# Selected configuration interaction with a rigorous bound on everything left out: 6 electrons in 6 orbitals of protonated hydrogen cyanide with its C–N–H4 angle at 75°

Protonated hydrogen cyanide (CH₂N⁺, SMILES C#[NH+]), with its C–N–H4 angle set to 75°. It lies in the xy plane. Bond lengths in Å: C–N 1.13; C–H3 1.07; N–H4 1.02. We keep 6 electrons in 6 localized RHF/cc-pVDZ orbitals, and freeze the other 8. Filled in the mean field: 1 = σ(C–H3), 2 = σ(C–N–H4), 3 = πz(C–N). Empty: 4 = π*(C–N), 5 = πz*(C–N), 6 = σ*(C–H3). The exchange integrals (pq|pq) listed below are rounded up, to keep the repulsion positive.

H = Σ h_pq E_pq + ½ Σ (pq|rs) (E_pq E_rs − δ_qr E_ps), where E_pq = a†_p↑ a_q↑ + a†_p↓ a_q↓. It is defined by these rounded integrals, in millihartree, with h_pq = h_qp and (pq|rs) = (qp|rs) = (rs|pq). Any others are zero.
h11 = −3316, h22 = −3583, h33 = −3188, h44 = −2882, h55 = −2799, h66 = −2212, h12 = 15, h14 = −47, h16 = −325, h24 = −71, h26 = −1, h35 = −57, h46 = −28
(11|11) = 723, (11|22) = 349, (11|33) = 392, (11|44) = 489, (11|55) = 443, (11|66) = 657, (22|22) = 689, (22|33) = 509, (22|44) = 490, (22|55) = 486, (22|66) = 316, (33|33) = 556, (33|44) = 482, (33|55) = 540, (33|66) = 354, (44|44) = 557, (44|55) = 501, (44|66) = 438, (55|55) = 558, (55|66) = 397, (66|66) = 682
(12|12) = 10, (13|13) = 19, (14|14) = 51, (15|15) = 41, (16|16) = 150, (23|23) = 29, (24|24) = 93, (25|25) = 15, (26|26) = 5, (34|34) = 15, (35|35) = 155, (36|36) = 10, (45|45) = 22, (46|46) = 27, (56|56) = 21
(11|12) = 13, (11|14) = −1, (11|16) = 37, (11|24) = 92, (11|26) = 4, (11|35) = 119, (11|46) = −5, (22|12) = −15, (22|14) = 29, (22|16) = 70, (22|24) = −67, (22|26) = 1, (22|35) = −63, (22|46) = 13, (33|12) = −10, (33|14) = 2, (33|16) = 83, (33|24) = −14, (33|26) = −3, (33|35) = −40, (33|46) = 1, (44|12) = −1, (44|14) = −2, (44|16) = 107, (44|24) = 42, (44|35) = 33, (44|46) = −3, (55|12) = −6, (55|16) = 94, (55|24) = −2, (55|26) = −1, (55|35) = −20, (66|12) = 10, (66|14) = −2, (66|16) = −32, (66|24) = 82, (66|26) = 2, (66|35) = 105, (66|46) = −5
(12|14) = 17, (12|16) = 1, (12|24) = 14, (12|26) = 6, (12|35) = 13, (12|46) = 12, (13|15) = 25, (13|23) = 2, (13|25) = 4, (13|36) = 12, (13|56) = 17, (14|24) = 2, (14|26) = 13, (14|35) = −1, (14|46) = 32, (15|23) = 9, (15|25) = 2, (15|34) = 1, (15|36) = 17, (15|56) = 25, (16|24) = 28, (16|26) = 2, (16|35) = 35, (16|46) = −1, (23|25) = −8, (23|34) = 1, (23|36) = 2, (23|45) = 14, (23|56) = 4, (24|26) = 4, (24|35) = 89, (24|46) = 1, (25|34) = 10, (25|36) = 2, (25|45) = 1, (25|56) = 3, (26|35) = 3, (26|46) = 10, (34|36) = 1, (34|45) = 6, (35|46) = −3, (36|56) = 14

Proved bounds are rounded outwards, and the gaps between them come from the printed numbers. Means, estimates and other approximate numbers below are rounded one at a time, so a list of them can miss its exact total in the last digit, and one that shows as zero may just be small.

Let E be the lowest energy of 6 electrons with total spin 0. Diagonalizing H among a few configurations gives an upper bound, and second-order perturbation theory estimates what the others add. The aim is to turn that estimate into a lower bound, without using any matrix element between two of the others. Write n1 = E_11, T12 = E_12 + E_21 and so on.

## A cheap bound that depends only on the occupations

Let δn = n − (2, 2, 2, 0, 0, 0), and let X_pq be δn_p for p = q and T_pq for p < q. Let W = ½ Σ (pq|rs) X_pq X_rs, summed over p ≤ q and r ≤ s. Then H − W is a one-electron operator, which is h plus the mean field's Hartree potential, less its Hartree energy and the self-interaction ½ Σ (pr|rq) E_pq:
H − W = −13857 − 885 δn1 − 909.5 δn2 − 666 δn3 − 342.5 δn4 − 267 δn5 − 5.5 δn6 − 12 T12 + 8 T14 + 15 T16 − 51 T24 − 2 T26 − 13.5 T35 − 8.5 T46
Completing the square on each T in W leaves a screened repulsion between the δn alone. Rounded, with its diagonal lowered until an exact Cholesky factorization shows that W − W′ is a sum of squares, it is
W′ = 306 δn1² + 243.5 δn2² + 231.5 δn3² + 231.5 δn4² + 239.5 δn5² + 283 δn6² + 411 δn1 δn2 + 418 δn1 δn3 + 447 δn1 δn4 + 451 δn1 δn5 + 563 δn1 δn6 + 406 δn2 δn3 + 437 δn2 δn4 + 404 δn2 δn5 + 398 δn2 δn6 + 413 δn3 δn4 + 460 δn3 δn5 + 410 δn3 δn6 + 428 δn4 δn5 + 439 δn4 δn6 + 444 δn5 δn6
Squaring a_p ± a_q and its adjoint shows that ±T_pq is at most n_p + n_q, at most 4 − n_p − n_q, and so at most 2. Bound each T in H − W by the first of these if the mean field puts fewer than two electrons in p and q, by the second if it puts more, and otherwise by 2. Then H ≥ M, where
M = −14036 − 873 δn1 − 897.5 δn2 − 666 δn3 − 351 δn4 − 267 δn5 − 14 δn6 + W′

From here on, write the occupations in a row, and measure energies from that of the mean-field determinant 222000, which is −13322. M is −714 there, so it is a poor bound by itself. But it is positive for most occupations, and only seven of the 141 ways to occupy the orbitals with this spin have M ≤ 0:
222000: −714, 221100: −349, 221010: −304, 212100: −129.5, 212010: −4.5, 122100: −101.5, 122010: −13.5

## Completing the square on the coupling

Let P project on some chosen occupations, with all their spin couplings, and Q on the rest. Take an energy L below the M of all the rest, and let D = Q (M − L) Q and C = Q H P. Then
H − L = (D + C)† D⁻¹ (D + C) + Q (H − M) Q + [P (H − L) P − C† D⁻¹ C].
The first two terms are nonnegative, so E ≥ L whenever the small matrix in brackets is. That matrix is second-order perturbation theory, with M in its denominators in place of the true energies. In each round below, the matrix in brackets was checked to be positive in exact arithmetic, and the upper bound, which is the lowest eigenvalue of PHP rounded up, was checked too. We stop if the two bounds differ by less than 1 millihartree plus 12% of the upper bound's size. Start with P as the occupations just listed.

## Round 1

P has seven states. The upper bound is 0.0, and the highest L that works is −184.2. The lowest eigenvector x of the matrix in brackets has its main weights of about 0.99 on 222000.
For the main occupations outside P, the table shows the length v of the part of Hx that has them, the mean energy H̄ of that part, and how much it lowers the energy of x in perturbation theory and in the bound. The table has up to ten of them, those for which its last column is largest.

| occupations | v | H̄ | M | v²/(H̄ − L) | v²/(M − L) |
| --- | --- | --- | --- | --- | --- |
| 220200 | 15.0 | 733 | 116 | 0.2 | 0.7 |
| 220020 | 155.0 | 876 | 128 | 22.7 | 77.0 |
| 211110 | 178.2 | 1401 | 297.5 | 20.0 | 65.9 |
| 210120 | 14.9 | 1733 | 746.5 | 0.1 | 0.2 |
| 202200 | 104.5 | 1668 | 531 | 5.9 | 15.3 |
| 121011 | 60.8 | 1502 | 582 | 2.2 | 4.8 |
| 112101 | 51.7 | 1741 | 760.5 | 1.4 | 2.8 |
| 022200 | 49.1 | 1468 | 692 | 1.5 | 2.8 |
| 022020 | 40.2 | 1727 | 876 | 0.8 | 1.5 |
| 022002 | 149.6 | 1911 | 1108 | 10.7 | 17.3 |

Summed over everything outside P, with unrounded values, the energy of x is lowered by about 65.9 in perturbation theory and by 189.2 in the bound.
In the table, the difference is largest for 220020 and 211110, so move those into P.

## Round 2

P has ten states. The upper bound is −40.7, and the highest L that works is −83.6. The lowest eigenvector x of the matrix in brackets has its main weights of about 0.97 on 222000 and 0.02 on 220020.

| occupations | v | H̄ | M | v²/(H̄ − L) | v²/(M − L) |
| --- | --- | --- | --- | --- | --- |
| 220200 | 13.8 | 733 | 116 | 0.2 | 1.0 |
| 210120 | 12.4 | 1733 | 746.5 | 0.1 | 0.2 |
| 202200 | 83.3 | 1668 | 531 | 4.0 | 11.3 |
| 200220 | 28.5 | 2670 | 1441 | 0.3 | 0.5 |
| 121011 | 52.8 | 1414 | 582 | 1.9 | 4.2 |
| 112101 | 45.5 | 1724 | 760.5 | 1.1 | 2.5 |
| 022200 | 49.4 | 1468 | 692 | 1.6 | 3.1 |
| 022020 | 37.6 | 1727 | 876 | 0.8 | 1.5 |
| 022002 | 147.7 | 1911 | 1108 | 10.9 | 18.3 |
| 020022 | 21.7 | 2777 | 1954 | 0.2 | 0.2 |

Summed over everything outside P, with unrounded values, the energy of x is lowered by about 21.4 in perturbation theory and by 43.5 in the bound.
In the table, the difference is largest for 202200, 121011, 022200 and 022002, so move those into P.

## Round 3

P has 15 states. The upper bound is −58.7, and the highest L that works is −66.8. The lowest eigenvector x of the matrix in brackets has its main weights of about 0.96 on 222000 and 0.02 on 220020.

| occupations | v | H̄ | M | v²/(H̄ − L) | v²/(M − L) |
| --- | --- | --- | --- | --- | --- |
| 220200 | 12.0 | 733 | 116 | 0.2 | 0.8 |
| 210120 | 16.6 | 1733 | 746.5 | 0.2 | 0.3 |
| 202020 | 11.9 | 1623 | 863 | 0.1 | 0.2 |
| 201210 | 26.4 | 2307 | 975 | 0.3 | 0.7 |
| 200220 | 38.8 | 2670 | 1441 | 0.6 | 1.0 |
| 122001 | 7.9 | 1060 | 171 | 0.1 | 0.3 |
| 112101 | 39.0 | 1654 | 760.5 | 0.9 | 1.8 |
| 022020 | 35.6 | 1727 | 876 | 0.7 | 1.3 |
| 020022 | 36.2 | 2777 | 1954 | 0.5 | 0.6 |
| 011112 | 29.5 | 3285 | 2131.5 | 0.3 | 0.4 |

Summed over everything outside P, with unrounded values, the energy of x is lowered by about 4.1 in perturbation theory and by 8.2 in the bound.
In the table, the difference is largest for 220200, 201210, 200220, 122001, 112101 and 022020, so move those into P.

## Round 4

P has 22 states. The upper bound is −61.2, and the highest L that works is −63.7. The lowest eigenvector x of the matrix in brackets has its main weights of about 0.96 on 222000 and 0.02 on 220020.

Summed over everything outside P, with unrounded values, the energy of x is lowered by about 1.5 in perturbation theory and by 2.5 in the bound.
The two bounds are now close, so stop here.

## Result

So −13385.7 ≤ E ≤ −13383.2 is proved for this Hamiltonian. The window is 2.5 millihartree wide, against the 61.2 by which the upper bound lies below the mean-field determinant. Diagonalizing in floating point gives E ≈ −13384.7, which isn't part of the proof.

# The same method for 6 electrons in 6 orbitals of protonated hydrogen cyanide with its C–N–H4 angle at 115°

Protonated hydrogen cyanide (CH₂N⁺, SMILES C#[NH+]), with its C–N–H4 angle set to 115°. It lies in the xy plane. Bond lengths in Å: C–N 1.13; C–H3 1.07; N–H4 1.01. We keep 6 electrons in 6 localized RHF/cc-pVDZ orbitals, and freeze the other 8. Filled in the mean field: 1 = σ(C–H3), 2 = σ(C–N–H4), 3 = πz(C–N). Empty: 4 = π*(C–N), 5 = πz*(C–N), 6 = σ*(C–H3). The exchange integrals (pq|pq) listed below are rounded up, to keep the repulsion positive.

H = Σ h_pq E_pq + ½ Σ (pq|rs) (E_pq E_rs − δ_qr E_ps), where E_pq = a†_p↑ a_q↑ + a†_p↓ a_q↓. It is defined by these rounded integrals, in millihartree, with h_pq = h_qp and (pq|rs) = (qp|rs) = (rs|pq). Any others are zero.
h11 = −3195, h22 = −3284, h33 = −3119, h44 = −2793, h55 = −2756, h66 = −2108, h12 = −26, h14 = −17, h16 = −297, h24 = −6, h26 = 12, h35 = 23, h46 = −10
(11|11) = 726, (11|22) = 304, (11|33) = 384, (11|44) = 486, (11|55) = 449, (11|66) = 659, (22|22) = 649, (22|33) = 493, (22|44) = 450, (22|55) = 470, (22|66) = 277, (33|33) = 555, (33|44) = 481, (33|55) = 536, (33|66) = 348, (44|44) = 559, (44|55) = 505, (44|66) = 436, (55|55) = 556, (55|66) = 404, (66|66) = 682
(12|12) = 6, (13|13) = 18, (14|14) = 50, (15|15) = 42, (16|16) = 151, (23|23) = 23, (24|24) = 76, (25|25) = 18, (26|26) = 4, (34|34) = 15, (35|35) = 155, (36|36) = 10, (45|45) = 23, (46|46) = 26, (56|56) = 22
(11|12) = −6, (11|14) = 1, (11|16) = 36, (11|24) = −78, (11|26) = 3, (11|35) = 119, (11|46) = −1, (22|12) = 8, (22|14) = 8, (22|16) = 56, (22|24) = 97, (22|26) = −8, (22|35) = −101, (22|46) = 4, (33|12) = 3, (33|14) = 1, (33|16) = 81, (33|24) = 25, (33|26) = −4, (33|35) = −47, (33|46) = 3, (44|12) = 1, (44|14) = −2, (44|16) = 107, (44|24) = −30, (44|26) = −2, (44|35) = 29, (44|46) = 1, (55|12) = 2, (55|16) = 96, (55|24) = 6, (55|26) = −3, (55|35) = −10, (55|46) = 2, (66|12) = −6, (66|14) = 1, (66|16) = −31, (66|24) = −69, (66|26) = 4, (66|35) = 106, (66|46) = −1
(12|14) = −14, (12|16) = 2, (12|24) = 2, (12|26) = 3, (12|35) = −3, (12|46) = −10, (13|15) = 25, (13|23) = 2, (13|36) = 11, (13|56) = 17, (14|16) = −1, (14|24) = 4, (14|26) = −10, (14|46) = 31, (15|23) = −1, (15|25) = 4, (15|36) = 17, (15|45) = −1, (15|56) = 26, (16|24) = −23, (16|26) = −3, (16|35) = 35, (23|25) = −13, (23|45) = −12, (23|56) = 1, (24|26) = −2, (24|35) = −82, (24|46) = 3, (25|34) = −9, (25|36) = 1, (25|45) = −1, (25|56) = 1, (26|35) = 2, (26|46) = −8, (34|45) = 6, (35|46) = −2, (36|45) = −1, (36|56) = 14

Let E be the lowest energy of 6 electrons with total spin 0.

## A cheap bound that depends only on the occupations

Let δn = n − (2, 2, 2, 0, 0, 0), and let X_pq be δn_p for p = q and T_pq for p < q. Let W = ½ Σ (pq|rs) X_pq X_rs, summed over p ≤ q and r ≤ s. Then H − W is a one-electron operator, which is h plus the mean field's Hartree potential, less its Hartree energy and the self-interaction ½ Σ (pr|rq) E_pq:
H − W = −13157 − 863.5 δn1 − 780 δn2 − 643 δn3 − 333.5 δn4 − 254 δn5 + 12.5 δn6 − 20.5 T12 + 3 T14 + 11 T16 + 60 T24 − 7 T26 − 22.5 T35 + 3.5 T46
Completing the square on each T in W leaves a screened repulsion between the δn alone. Rounded, with its diagonal lowered until an exact Cholesky factorization shows that W − W′ is a sum of squares, it is
W′ = 309 δn1² + 226.5 δn2² + 239.5 δn3² + 238.5 δn4² + 242.5 δn5² + 288 δn6² + 408 δn1 δn2 + 418 δn1 δn3 + 452 δn1 δn4 + 453 δn1 δn5 + 569 δn1 δn6 + 404 δn2 δn3 + 430 δn2 δn4 + 404 δn2 δn5 + 405 δn2 δn6 + 426 δn3 δn4 + 469 δn3 δn5 + 418 δn3 δn6 + 439 δn4 δn5 + 450 δn4 δn6 + 451 δn5 δn6
Squaring a_p ± a_q and its adjoint shows that ±T_pq is at most n_p + n_q, at most 4 − n_p − n_q, and so at most 2. Bound each T in H − W by the first of these if the mean field puts fewer than two electrons in p and q, by the second if it puts more, and otherwise by 2. Then H ≥ M, where
M = −13364 − 843 δn1 − 759.5 δn2 − 643 δn3 − 337 δn4 − 254 δn5 + 9 δn6 + W′

From here on, write the occupations in a row, and measure energies from that of the mean-field determinant 222000, which is −12636. M is −728 there, so it is a poor bound by itself. But it is positive for most occupations, and only seven of the 141 ways to occupy the orbitals with this spin have M ≤ 0:
222000: −728, 221100: −370, 221010: −326, 212100: −270.5, 212010: −157.5, 122100: −126.5, 122010: −40.5

## Completing the square on the coupling

In each round below, the matrix in brackets was checked to be positive in exact arithmetic, and the upper bound, which is the lowest eigenvalue of PHP rounded up, was checked too. Start with P as the occupations just listed.

## Round 1

P has seven states. The upper bound is 0.0, and the highest L that works is −207.8. The lowest eigenvector x of the matrix in brackets has its main weights of about 0.97 on 222000 and 0.03 on 212100.

| occupations | v | H̄ | M | v²/(H̄ − L) | v²/(M − L) |
| --- | --- | --- | --- | --- | --- |
| 220020 | 154.8 | 857 | 102 | 22.5 | 77.4 |
| 211110 | 181.9 | 1275 | 144.5 | 22.3 | 93.9 |
| 210120 | 30.1 | 1610 | 585.5 | 0.5 | 1.1 |
| 202200 | 103.7 | 1500 | 257 | 6.3 | 23.1 |
| 201210 | 27.3 | 2145 | 685 | 0.3 | 0.8 |
| 121011 | 60.4 | 1481 | 552 | 2.2 | 4.8 |
| 112101 | 49.1 | 1622 | 610.5 | 1.3 | 2.9 |
| 022200 | 46.2 | 1475 | 666 | 1.3 | 2.4 |
| 022020 | 40.2 | 1682 | 844 | 0.9 | 1.5 |
| 022002 | 149.0 | 1898 | 1088 | 10.5 | 17.1 |

Summed over everything outside P, with unrounded values, the energy of x is lowered by about 69.0 in perturbation theory and by 227.4 in the bound.
In the table, the difference is largest for 220020, 211110 and 202200, so move those into P.

## Round 2

P has eleven states. The upper bound is −43.1, and the highest L that works is −78.5. The lowest eigenvector x of the matrix in brackets has its main weights of about 0.96 on 222000 and 0.02 on 220020.

| occupations | v | H̄ | M | v²/(H̄ − L) | v²/(M − L) |
| --- | --- | --- | --- | --- | --- |
| 220200 | 12.6 | 722 | 92 | 0.2 | 0.9 |
| 210120 | 29.5 | 1610 | 585.5 | 0.5 | 1.3 |
| 202020 | 15.5 | 1379 | 543 | 0.2 | 0.4 |
| 201210 | 37.4 | 2145 | 685 | 0.6 | 1.8 |
| 200220 | 36.5 | 2519 | 1139 | 0.5 | 1.1 |
| 121011 | 52.2 | 1394 | 552 | 1.9 | 4.3 |
| 112101 | 34.3 | 1586 | 610.5 | 0.7 | 1.7 |
| 022200 | 48.4 | 1475 | 666 | 1.5 | 3.1 |
| 022020 | 38.7 | 1682 | 844 | 0.9 | 1.6 |
| 022002 | 148.2 | 1898 | 1088 | 11.1 | 18.8 |

Summed over everything outside P, with unrounded values, the energy of x is lowered by about 18.6 in perturbation theory and by 36.0 in the bound.
In the table, the difference is largest for 121011, 022200 and 022002, so move those into P.

## Round 3

P has 15 states. The upper bound is −57.7, and the highest L that works is −67.5. The lowest eigenvector x of the matrix in brackets has its main weights of about 0.95 on 222000 and 0.02 on 220020.

| occupations | v | H̄ | M | v²/(H̄ − L) | v²/(M − L) |
| --- | --- | --- | --- | --- | --- |
| 220200 | 11.9 | 722 | 92 | 0.2 | 0.9 |
| 210120 | 29.7 | 1610 | 585.5 | 0.5 | 1.4 |
| 202020 | 15.4 | 1379 | 543 | 0.2 | 0.4 |
| 201210 | 37.9 | 2145 | 685 | 0.6 | 1.9 |
| 200220 | 37.5 | 2519 | 1139 | 0.5 | 1.2 |
| 122001 | 6.2 | 1055 | 152 | 0.0 | 0.2 |
| 112101 | 30.8 | 1531 | 610.5 | 0.6 | 1.4 |
| 022020 | 36.6 | 1682 | 844 | 0.8 | 1.5 |
| 020022 | 37.0 | 2743 | 1910 | 0.5 | 0.7 |
| 011112 | 30.4 | 3139 | 1958.5 | 0.3 | 0.5 |

Summed over everything outside P, with unrounded values, the energy of x is lowered by about 4.7 in perturbation theory and by 10.7 in the bound.
In the table, the difference is largest for 220200, 210120, 201210, 200220, 112101 and 022020, so move those into P.

## Round 4

P has 22 states. The upper bound is −60.2, and the highest L that works is −62.9. The lowest eigenvector x of the matrix in brackets has its main weights of about 0.95 on 222000 and 0.02 on 220020.

Summed over everything outside P, with unrounded values, the energy of x is lowered by about 1.5 in perturbation theory and by 2.7 in the bound.
The two bounds are now close, so stop here.

## Result

So −12698.9 ≤ E ≤ −12696.2 is proved for this Hamiltonian. The window is 2.7 millihartree wide, against the 60.2 by which the upper bound lies below the mean-field determinant. Diagonalizing in floating point gives E ≈ −12697.6, which isn't part of the proof.

# The same method for one C–H σ bond and two C–N π bonds of protonated hydrogen cyanide with its C–N–H4 angle at 155°

Protonated hydrogen cyanide (CH₂N⁺, SMILES C#[NH+]), with its C–N–H4 angle set to 155°. It lies in the xy plane. Bond lengths in Å: C–N 1.13; C–H3 1.07. We keep 6 electrons in 6 localized RHF/cc-pVDZ orbitals, and freeze the other 8. Filled in the mean field: 1 = σ(C–H3), 2 = π(C–N), 3 = πz(C–N). Empty: 4 = π*(C–N), 5 = πz*(C–N), 6 = σ*(C–H3). The exchange integrals (pq|pq) listed below are rounded up, to keep the repulsion positive.

H = Σ h_pq E_pq + ½ Σ (pq|rs) (E_pq E_rs − δ_qr E_ps), where E_pq = a†_p↑ a_q↑ + a†_p↓ a_q↓. It is defined by these rounded integrals, in millihartree, with h_pq = h_qp and (pq|rs) = (qp|rs) = (rs|pq). Any others are zero.
h11 = −3265, h22 = −3145, h33 = −3149, h44 = −2814, h55 = −2807, h66 = −2174, h12 = −2, h14 = −2, h16 = −323, h24 = −40, h26 = 6, h35 = −37, h46 = −1
(11|11) = 724, (11|22) = 364, (11|33) = 372, (11|44) = 467, (11|55) = 460, (11|66) = 659, (22|22) = 566, (22|33) = 517, (22|44) = 524, (22|55) = 491, (22|66) = 331, (33|33) = 563, (33|44) = 489, (33|55) = 530, (33|66) = 338, (44|44) = 556, (44|55) = 510, (44|66) = 421, (55|55) = 554, (55|66) = 414, (66|66) = 682
(12|12) = 14, (13|13) = 16, (14|14) = 47, (15|15) = 45, (16|16) = 151, (23|23) = 24, (24|24) = 147, (25|25) = 16, (26|26) = 8, (34|34) = 15, (35|35) = 151, (36|36) = 9, (45|45) = 23, (46|46) = 24, (56|56) = 24
(11|12) = −1, (11|14) = 1, (11|16) = 36, (11|24) = 114, (11|35) = 116, (22|12) = 1, (22|16) = 75, (22|24) = −68, (22|26) = −2, (22|35) = −59, (22|46) = 3, (33|16) = 78, (33|24) = −50, (33|26) = −2, (33|35) = −60, (33|46) = 2, (44|14) = −2, (44|16) = 102, (44|24) = 12, (44|26) = −2, (44|35) = 8, (44|46) = 1, (55|16) = 100, (55|26) = −1, (55|35) = 4, (55|46) = 2, (66|12) = −1, (66|14) = 2, (66|16) = −30, (66|24) = 101, (66|35) = 104
(12|14) = 23, (12|26) = 9, (12|46) = 16, (13|15) = 24, (13|23) = 1, (13|36) = 10, (13|56) = 16, (14|16) = −1, (14|24) = 2, (14|26) = 16, (14|46) = 29, (15|25) = 2, (15|36) = 16, (15|45) = −1, (15|56) = 28, (16|24) = 34, (16|26) = −1, (16|35) = 34, (16|46) = 1, (23|25) = −6, (23|34) = −4, (23|45) = 19, (24|26) = 1, (24|35) = 119, (25|34) = 15, (25|36) = 1, (25|45) = 1, (25|56) = 1, (26|35) = 1, (26|46) = 13, (34|45) = 3, (36|56) = 13

Let E be the lowest energy of 6 electrons with total spin 0.

## A cheap bound that depends only on the occupations

Let δn = n − (2, 2, 2, 0, 0, 0), and let X_pq be δn_p for p = q and T_pq for p < q. Let W = ½ Σ (pq|rs) X_pq X_rs, summed over p ≤ q and r ≤ s. Then H − W is a one-electron operator, which is h plus the mean field's Hartree potential, less its Hartree energy and the self-interaction ½ Σ (pr|rq) E_pq:
H − W = −12950 − 843.5 δn1 − 638.5 δn2 − 634 δn3 − 260 δn4 − 251.5 δn5 + 33 δn6 − 4 T12 + 0.5 T14 + 14 T16 − 36.5 T24 − 1.5 T26 − 32 T35 + 8.5 T46
Completing the square on each T in W leaves a screened repulsion between the δn alone. Rounded, with its diagonal lowered until an exact Cholesky factorization shows that W − W′ is a sum of squares, it is
W′ = 311.5 δn1² + 235 δn2² + 238 δn3² + 241 δn4² + 241 δn5² + 289 δn6² + 413 δn1 δn2 + 413 δn1 δn3 + 453 δn1 δn4 + 453 δn1 δn5 + 572 δn1 δn6 + 430 δn2 δn3 + 463 δn2 δn4 + 426 δn2 δn5 + 412 δn2 δn6 + 426 δn3 δn4 + 466 δn3 δn5 + 414 δn3 δn6 + 439 δn4 δn5 + 451 δn4 δn6 + 450 δn5 δn6
Squaring a_p ± a_q and its adjoint shows that ±T_pq is at most n_p + n_q, at most 4 − n_p − n_q, and so at most 2. Bound each T in H − W by the first of these if the mean field puts fewer than two electrons in p and q, by the second if it puts more, and otherwise by 2. Then H ≥ M, where
M = −13119 − 839.5 δn1 − 634.5 δn2 − 634 δn3 − 268.5 δn4 − 251.5 δn5 + 24.5 δn6 + W′

From here on, write the occupations in a row, and measure energies from that of the mean-field determinant 222000, which is −12361. M is −758 there, so it is a poor bound by itself. But it is positive for most occupations, and only seven of the 141 ways to occupy the orbitals with this spin have M ≤ 0:
222000: −758, 221100: −339.5, 221010: −362.5, 212100: −379, 212010: −325, 122100: −87.5, 122010: −70.5

## Completing the square on the coupling

In each round below, the matrix in brackets was checked to be positive in exact arithmetic, and the upper bound, which is the lowest eigenvalue of PHP rounded up, was checked too. Start with P as the occupations just listed.

## Round 1

P has seven states. The upper bound is 0.0, and the highest L that works is −318.0. The lowest eigenvector x of the matrix in brackets has its main weights of about 0.97 on 222000 and 0.02 on 212100.

| occupations | v | H̄ | M | v²/(H̄ − L) | v²/(M − L) |
| --- | --- | --- | --- | --- | --- |
| 220020 | 157.1 | 881 | 59 | 20.6 | 65.5 |
| 211110 | 239.6 | 1160 | 33.5 | 38.8 | 163.3 |
| 210120 | 40.6 | 1521 | 472 | 0.9 | 2.1 |
| 202200 | 160.4 | 904 | 26 | 21.1 | 74.8 |
| 201210 | 43.3 | 1545 | 455.5 | 1.0 | 2.4 |
| 121011 | 60.6 | 1484 | 526 | 2.0 | 4.4 |
| 112101 | 62.5 | 1480 | 512.5 | 2.2 | 4.7 |
| 022200 | 42.0 | 1578 | 782 | 0.9 | 1.6 |
| 022020 | 41.3 | 1612 | 816 | 0.9 | 1.5 |
| 022002 | 149.0 | 1898 | 1084 | 10.0 | 15.8 |

Summed over everything outside P, with unrounded values, the energy of x is lowered by about 99.4 in perturbation theory and by 338.2 in the bound.
In the table, the difference is largest for 220020, 211110 and 202200, so move those into P.

## Round 2

P has eleven states. The upper bound is −70.1, and the highest L that works is −113.1. The lowest eigenvector x of the matrix in brackets has its main weights of about 0.94 on 222000, 0.02 on 220020, 0.03 on 211110 and 0.02 on 202200.

| occupations | v | H̄ | M | v²/(H̄ − L) | v²/(M − L) |
| --- | --- | --- | --- | --- | --- |
| 220200 | 14.1 | 763 | 185 | 0.2 | 0.7 |
| 210120 | 49.2 | 1521 | 472 | 1.5 | 4.1 |
| 202020 | 15.0 | 784 | 208 | 0.3 | 0.7 |
| 201210 | 54.8 | 1545 | 455.5 | 1.8 | 5.3 |
| 200220 | 76.6 | 1941 | 911 | 2.9 | 5.7 |
| 121011 | 46.6 | 1377 | 526 | 1.5 | 3.4 |
| 112101 | 46.8 | 1377 | 512.5 | 1.5 | 3.5 |
| 022200 | 43.8 | 1578 | 782 | 1.1 | 2.1 |
| 022020 | 41.8 | 1612 | 816 | 1.0 | 1.9 |
| 022002 | 146.1 | 1898 | 1084 | 10.6 | 17.8 |

Summed over everything outside P, with unrounded values, the energy of x is lowered by about 23.2 in perturbation theory and by 46.7 in the bound.
In the table, the difference is largest for 210120, 201210, 200220, 121011, 112101 and 022002, so move those into P.

## Round 3

P has 19 states. The upper bound is −87.3, and the highest L that works is −96.0. The lowest eigenvector x of the matrix in brackets has its main weights of about 0.93 on 222000, 0.02 on 220020, 0.02 on 211110 and 0.02 on 202200.

Summed over everything outside P, with unrounded values, the energy of x is lowered by about 4.5 in perturbation theory and by 8.9 in the bound.
The two bounds are now close, so stop here.

## Result

So −12457.0 ≤ E ≤ −12448.3 is proved for this Hamiltonian. The window is 8.7 millihartree wide, against the 87.3 by which the upper bound lies below the mean-field determinant. Diagonalizing in floating point gives E ≈ −12452.7, which isn't part of the proof.